Heat-bath dynamics of the paths of a 4-state Markov chain

A doubly infinite sequence of the letters a, b, c, d is a stationary Markov chain, whose transition matrix is [[3,1,0,1], [2,1,1,1], [2,0,1,2], [1,0,2,2]]/5. At rate 1 each site is redrawn given all the others. Bound the generator's gap Δ in equilibrium.

All bounds are rounded outwards (lower ones down, upper ones up). The percentage width comes from the printed bounds, as does the percentage after “at least”, which is rounded down.

Minus the generator is H = Σhᵢ, with projectors hᵢ = 1 − (conditional average over site i). In each context, with a dot for that site, the odds of a:b:c:d are
9:2:0:1 in a·a
3:1:0:0 in a·b
0:1:0:2 in a·c
3:1:0:2 in a·d
6:2:2:1 in b·a
2:1:0:0 in b·b
0:1:1:2 in b·c
2:1:2:2 in b·d
3:0:1:1 in c·a
0:0:1:4 in c·c
1:0:1:2 in c·d
3:0:4:2 in d·a
0:0:1:2 in d·c
1:0:4:4 in d·d
Elsewhere its value is forced.
The moves connect all fillings of 2 or more sites, so only constants are invariant.

Path coupling gives Δ ≥ κ if a one-site difference between two copies always heals faster, by κ, than it spreads. The same update rule extends to forbidden configurations, so the copies may pass through those. The difference heals at rate 1, and spreads at the total variation by which it shifts a neighbour's law. When the site beyond is a, b, c, d, that is:
difference | left | right | worst total
a/b | 1/12, 3/11, 2/5, 2/3 | 9/44, 1/12, 1/4, 2/7 | 20/21
a/c | 3/4, 6/11, 3/5, 4/9 | 19/60, 1/4, 1/3, 5/12 | 7/6
a/d | 1/4, 23/77, 7/20, 2/9 | 7/12, 1/4, 1/3, 5/9 | 14/15
b/c | 3/4, 3/4, 1, 1 | 2/11, 1/3, 3/10, 3/14 | 4/3
b/d | 1/3, 4/7, 3/4, 8/9 | 13/33, 1/3, 1/4, 20/63 | 127/99
c/d | 1/2, 9/28, 3/10, 2/9 | 4/15, 0, 2/15, 7/36 | 23/30
So κ = 1 − 4/3 = −1/3, which fails.

H² is H plus anticommutators, and only nearby ones can be negative. They obey {hᵢ,hⱼ} ≥ −c(hᵢ + hⱼ), with c the largest canonical correlation below 1 between the two sites, given the rest. The leading cases, one for each nonzero value:
context | joint weights | c²
a··a | [[27,6,0,3], [6,2,2,1], [0,0,0,0], [3,0,4,2]] | 14256x² − 4839x + 47 = 0, x = 0.329
a··d | [[9,3,0,6], [2,1,2,2], [0,0,0,0], [1,0,4,4]] | 3024x² − 1048x + 13 = 0, x = 0.334
b··a | [[18,4,0,2], [6,2,2,1], [6,0,2,2], [3,0,4,2]] | 152460x² − 44897x + 1190 = 0, x = 0.265
b··d | [[6,2,0,4], [2,1,2,2], [2,0,2,4], [1,0,4,4]] | 77616x² − 23363x + 663 = 0, x = 0.269
c··a | [[9,2,0,1], [0,0,0,0], [3,0,1,1], [3,0,4,2]] | 54000x² − 20565x + 313 = 0, x = 0.365
c··c | [[0,2,0,4], [0,0,0,0], [0,0,1,4], [0,0,4,8]] | 450x² − 153x + 2 = 0, x = 0.326
c··d | [[3,1,0,2], [0,0,0,0], [1,0,1,2], [1,0,4,4]] | 5400x² − 2025x + 26 = 0, x = 0.362
d··a | [[9,2,0,1], [0,0,0,0], [12,0,4,4], [6,0,8,4]] | 7290x² − 2313x + 73 = 0, x = 0.282
d··c | [[0,1,0,2], [0,0,0,0], [0,0,2,8], [0,0,4,8]] | 1215x² − 423x + 8 = 0, x = 0.328
d··d | [[3,1,0,2], [0,0,0,0], [4,0,4,8], [2,0,8,8]] | 8748x² − 2673x + 65 = 0, x = 0.279
So c ≤ 0.605: H² ≥ (1 − 2c)H has coefficient −0.21 and fails.

The transfer matrix on a, b, c, d is [[3,1,0,1], [2,1,1,1], [2,0,1,2], [1,0,2,2]]/5. From x²(5x − 2)(x − 1) = 0 its top eigenvalue is 1, with left vector (32, 8, 13, 22) and right (1, 1, 1, 1). So P(aa) = 32/125, P(ab) = 32/375, P(ad) = 32/375, P(ba) = 16/375, P(bb) = 8/375, P(bc) = 8/375, P(bd) = 8/375, P(ca) = 26/375, P(cc) = 13/375, P(cd) = 26/375, P(da) = 22/375, P(dc) = 44/375, P(dd) = 44/375.

Upper bounds. A test function Σₓe^(ikx)uₓ gives Δ ≤ f/S, its Dirichlet form over its variance, per site. Below, [w] is 1 where the string w occurs and 0 elsewhere. For u = [a] at k = 0, f sums probability × rate × |change|² over one direction of each move that contributes: a(b→a)a 64/1875 × 3/4 × 1; a(b→a)b 32/1875 × 3/4 × 1; a(b→a)d 32/1875 × 1/2 × 1; a(d→a)a 32/1875 × 3/4 × 1; a(d→a)d 64/1875 × 1/2 × 1; b(b→a)a 16/1875 × 6/11 × 1; b(b→a)b 8/1875 × 2/3 × 1; b(b→a)d 8/1875 × 2/7 × 1; b(c→a)a 16/1875 × 6/11 × 1; b(c→a)d 16/1875 × 2/7 × 1; b(d→a)a 8/1875 × 6/11 × 1; b(d→a)d 16/1875 × 2/7 × 1; c(c→a)a 26/1875 × 3/5 × 1; c(c→a)d 26/1875 × 1/4 × 1; c(d→a)a 26/1875 × 3/5 × 1; c(d→a)d 52/1875 × 1/4 × 1; d(c→a)a 88/1875 × 1/3 × 1; d(c→a)d 88/1875 × 1/9 × 1; d(d→a)a 44/1875 × 1/3 × 1; d(d→a)d 88/1875 × 1/9 × 1. S is the Fourier sum of the covariances at all distances, and both come from unrounded values. The best few distinct bounds from each length of string, with k the best multiple of π/2 or π/3 for each u:
u | mean | covariance at distance 0, 1, … | k | S | f | Δ ≤
[a] | 32/75 | 1376/5625, 416/5625, 128/5625 | 0 | 0.468 | 0.158 | 0.338
[a] − [c] | 19/75 | 3014/5625, 884/5625, 308/5625 | 0 | 1.033 | 0.3489 | 0.338
[a] − [d] | 2/15 | 158/225, 238/1125, 476/5625 | 0 | 38/27 | 0.439 | 0.312
[b] − [d] | −14/75 | 2054/5625, 464/5625, 236/5625 | 0 | 0.6700 | 0.2861 | 0.428
[aa] | 32/125 | 0.190, 0.0881, 416/15625 | 0 | 4192/9375 | 0.244 | 0.546
[cd] | 26/375 | 0.0645, −0.00481, 0.00629 | 0 | 0.07365 | 0.05921 | 0.804
Optimizing u on 2, 3, 4, 5 sites (9, 28, 88, 277 parameters, 0.5 s) gives Δ ≤ 0.1992, 0.19473, 0.19453, 0.19451 at k = 0.

Lower bounds. Let εₘ be the least nonzero level of m consecutive terms with the worst fixed boundary. Terms more than 1 apart commute, so their products are ≥ 0, and ‖h‖ ≤ 1. Squaring the block and adding its translates, as Knabe did, then gives Δ ≥ (mεₘ − 1)/(m − 1). Gosset and Mozgunov's weights j(m + 1 − j) on the terms give (35/32)(ε₅ − 1/7) at m = 5. A semidefinite program also finds a γ for which H² − γH splits into positive m-term pieces and positive distant products, so Δ ≥ γ.
m | largest matrix | εₘ ≥ | that boundary | Knabe | Gosset–Mozgunov | unknowns in the program | γ | seconds
2 | 13 | 0.3958 | c…a | none | none | 38 | 0.105 | 0.1
3 | 41 | 0.3014 | c…a | none | 0.00194 | 514 | 0.1897 | 0.4
4 | 129 | 0.2614 | c…d | 0.0152 | 0.0730 | 5527 | 0.19389 | 39
5 | 406 | 0.2407 | c…d | 0.0508 | 0.107 | – | not run | 0.7

So 0.19389 ≤ Δ ≤ 0.19451, a width of 0.32% of the upper bound. The level ε₅ exceeds Δ by at least 23%.